Free energy of the spin-½ XYZ model on the medial martini lattice at T = 16

The infinite medial martini lattice has sites A to F in each cell (x,y). The bonds are A–B, A–C, A–E(1,−1), A–F(0,−1), B–C, B–D, B–E, C–D, C–F, D–E, D–F, E–F(−1,0) and their translates, where a bare letter means cell 0. Each site has Pauli matrices X, Y, Z, and H is the sum of XᵢXⱼ − 2 YᵢYⱼ + 4 ZᵢZⱼ over bonds. Bound f = −T ln tr e^(−H/T) per site.

Bounds are rounded outwards (lower ones down, upper ones up). Gaps and their scale Δ come from the printed numbers, and Δ is rounded up.

Cover the lattice with copies of a tile of N sites. The product of their Gibbs states gives Nf ≤ −T ln tr e^(−H_tile/T) + ⟨cut bonds⟩ (Gibbs–Bogoliubov).

The tile 1 = A, 2 = B, 3 = C, 4 = D, 5 = E, 6 = F has the trace e^(1.33) + e^(1.31) + e^(1.08) + e^(1.04) + 2e^(1.02) + … ≈ 86.471, and the cut bonds average zero, so f ≤ −11.8928.

Now order the sites by y, then x, then letter. Give each a shield, a few earlier sites, and let h be its bonds to earlier sites. By strong subadditivity, f is at least the mean over sites of ⟨h⟩ − T[S(site and shield) − S(shield)]. Each term alone is at least −T ln λmax(R), where R is e^(−h/T) traced over the site.
A has the earlier neighbours E(1,−1), F(0,−1), and R has eigenvalues 2.000, 2.070, 2.262, 2.310. Its shield then grows by F(−1,0), E(2,−1).
B has the earlier neighbour A, and R = 2.079. Its shield then grows by F(−1,0), E(2,−1), F(1,−1).
C has the earlier neighbours B, A, and R has eigenvalues 2.000, 2.070, 2.262, 2.310. Its shield then grows by F(−1,0), E(2,−1).
D has the earlier neighbours C, B, and R has eigenvalues 2.000, 2.070, 2.262, 2.310. Its shield then grows by F(−1,0), E(2,−1).
E has the earlier neighbours D, B, F(−1,0), and R has eigenvalues 2.079 (×4), 2.182 (×2), 2.639 (×2). Its shield then grows by E(−1,0).
F has the earlier neighbours D, C, and R has eigenvalues 2.000, 2.070, 2.262, 2.310. Its shield then grows by E(2,−1), F(1,−1).
So −(8/3) ln(2.310 × 2.079 × 2.310 × 2.310 × 2.639 × 2.310) gives f ≥ −13.48. The Markov entropy decomposition instead minimizes that mean over density matrices that agree wherever their images under H's symmetries overlap, with shields grown to k sites. Its gap to the best tiling's f ≤ −11.8928 is given relative to Δ = 1.09, the most that the best lower bound lets f lie below −T ln 2.
k | unknown averages | f ≥ | gap/Δ | time
1 | 36 | −12.2316 | 31% | 0.2 s
2 | 39 | −12.2212 | 30% | 0.2 s
3 | 162 | −12.1722 | 26% | 0.3 s
4 | 624 | −12.1719 | 26% | 1 s

These are some uncertified averages in the density matrices that attain those bounds.
average | k = 1 | k = 2 | k = 4
⟨XX⟩ on A, B | −0.027 | −0.027 | −0.029
⟨YY⟩ on A, B | 0.129 | 0.126 | 0.122
⟨ZZ⟩ on A, B | −0.190 | −0.192 | −0.187
⟨XX⟩ on A, E(1,−1) | −0.025 | −0.027 | −0.029
⟨YY⟩ on A, E(1,−1) | 0.140 | 0.124 | 0.119
⟨ZZ⟩ on A, E(1,−1) | −0.203 | −0.202 | −0.180
⟨XX⟩ on B, C | −0.027 | −0.026 | −0.027
⟨YY⟩ on B, C | 0.136 | 0.133 | 0.135
⟨ZZ⟩ on B, C | −0.143 | −0.144 | −0.145

For comparison, the high-temperature series −T ln 2 − 21T⁻¹ + (127/2)T⁻² + 57T⁻³ is no bound. It is set beside the bounds on f here.
T | k = 3 ≥ | tiles ≤ | series
64 | −44.675 | −44.595 | −44.674
32 | −22.777 | −22.625 | −22.773
16 | −12.173 | −11.892 | −12.141
8 | −7.339 | −6.864 | −7.067
4 | −5.381 | −4.675 | −3.163